A trapped particle with a non-parabolic dispersion

(a) A particle on the line has the energy K + x², with ħ = 1 and K = p⁶/2 + 4p, where p is its momentum. Enclose its lowest level, written E₀.
(b) As in (a), with K = p⁶/2 + 9p.

Bounds are rounded outwards (lower ones down, upper ones up). Gaps and percentages come from the rounded numbers as printed.

(a) In momentum space the trap acts as the kinetic energy and K as the potential. Renaming p as x gives H = −d²/dx² + V. Here V = x⁶/2 + 4x.

For real W(x), integrating ‖ψ′ + Wψ‖² by parts gives H = A†A + U, with A = d/dx + W and U = V + W′ − W². As A†A ≥ 0, E₀ ≥ inf U, and a number lies under U if the difference can be written with no negative term.

With W = ax³, U = (1/2 − a²)x⁶ + 3ax² + 4x, and inf U is largest near a = 0.707. For W = 2x³/3,
  W′ = 2x² and W² = 4x⁶/9
  U = x⁶/18 + 2x² + 4x
  U + 2 = x⁶/18 + 2x² + 4x + 2 = 2(x + 1)² + x⁶/18 ≥ 0
so E₀ ≥ −2.

With W = bx² + a, U = x⁶/2 − b²x⁴ − 2abx² + (2b + 4)x − a², and inf U is largest near a = 0.944 and b = −1.34. For W = 19/20 − 27x²/20,
  W′ = −27x/10 and W² = 729x⁴/400 − 513x²/200 + 361/400
  U = x⁶/2 − 729x⁴/400 + 513x²/200 + 13x/10 − 361/400
  U + 11/10 = (x + 5/4)²[(1/2)(x² − 5x/4 − 9/20)² + (19/100)(x + 35/152)² + 1559/243200] + (1/128)(x − 51/80)² + 8491/819200 ≥ 0
so E₀ ≥ −11/10 = −1.1.

Upper bound. The mean energy of any trial state is at least E₀. Take ψ = φ = e^(−5(x + 2/3)²/4), so that ψ′/φ = −5x/2 − 5/3. Averaging over the normalized φ², x is Gaussian with mean −2/3 and variance 1/5, so ⟨x⟩ = −2/3, ⟨x²⟩ = 29/45 and ⟨x⁶⟩ = 29167/18225. Then
  kinetic = ⟨25x²/4 + 25x/3 + 25/9⟩ = 145/36 − 50/9 + 25/9 = 5/4
  potential = ⟨x⁶/2 + 4x⟩ = 29167/36450 − 8/3 = −68033/36450
and E₀ ≤ 5/4 − 68033/36450 < −0.61.

So −1.10 ≤ E₀ ≤ −0.61, a gap of 18% of the zero-point energy (2.75). Numerically (uncertified) E₀ ≈ −0.777. On the same scale the lower bounds −2.00 and −1.10 miss it by 44% and 12%, and the upper by 6.1%.

(b) Here V = x⁶/2 + 9x.

With W = ax³, U = (1/2 − a²)x⁶ + 3ax² + 9x, and inf U is largest near a = 0.529. For W = x³/2,
  W′ = 3x²/2 and W² = x⁶/4
  U = x⁶/4 + 3x²/2 + 9x
  U + 74/9 = x⁶/4 + 3x²/2 + 9x + 74/9 = (x + 4/3)²[(1/4)x²(x − 4/3)² + (8/9)(x − 4/3)² + 515/216] + (107/72)(x + 8/9)² ≥ 0
so E₀ ≥ −74/9 > −8.23.

With W = bx² + a, U = x⁶/2 − b²x⁴ − 2abx² + (2b + 9)x − a², and inf U is largest near a = 2.05 and b = −1.62. For W = 25/12 − 5x²/3,
  W′ = −10x/3 and W² = 25x⁴/9 − 125x²/18 + 625/144
  U = x⁶/2 − 25x⁴/9 + 125x²/18 + 17x/3 − 625/144
  U + 45/8 = (x + 1/2)²[(1/2)(x² − x/2 − 23/8)² + (25/72)(x + 157/100)² + 121/4800] + (1/288)(x + 3)² ≥ 0
so E₀ ≥ −45/8 > −5.63.

Upper bound. Take ψ = φ = e^(−7(x + 1)²/4), so that ψ′/φ = −7x/2 − 7/2. Averaging over the normalized φ², x is Gaussian with mean −1 and variance 1/7, so ⟨x⟩ = −1, ⟨x²⟩ = 8/7 and ⟨x⁶⟩ = 1408/343. Then
  kinetic = ⟨49x²/4 + 49x/2 + 49/4⟩ = 14 − 49/2 + 49/4 = 7/4
  potential = ⟨x⁶/2 + 9x⟩ = 704/343 − 9 = −2383/343
and E₀ ≤ 7/4 − 2383/343 = −7131/1372 < −5.19.

So −5.63 ≤ E₀ ≤ −5.19, a gap of 11% of the zero-point energy (3.99). Numerically (uncertified) E₀ ≈ −5.356. On the same scale the lower bounds −8.23 and −5.63 miss it by 72% and 6.9%, and the upper by 4.2%.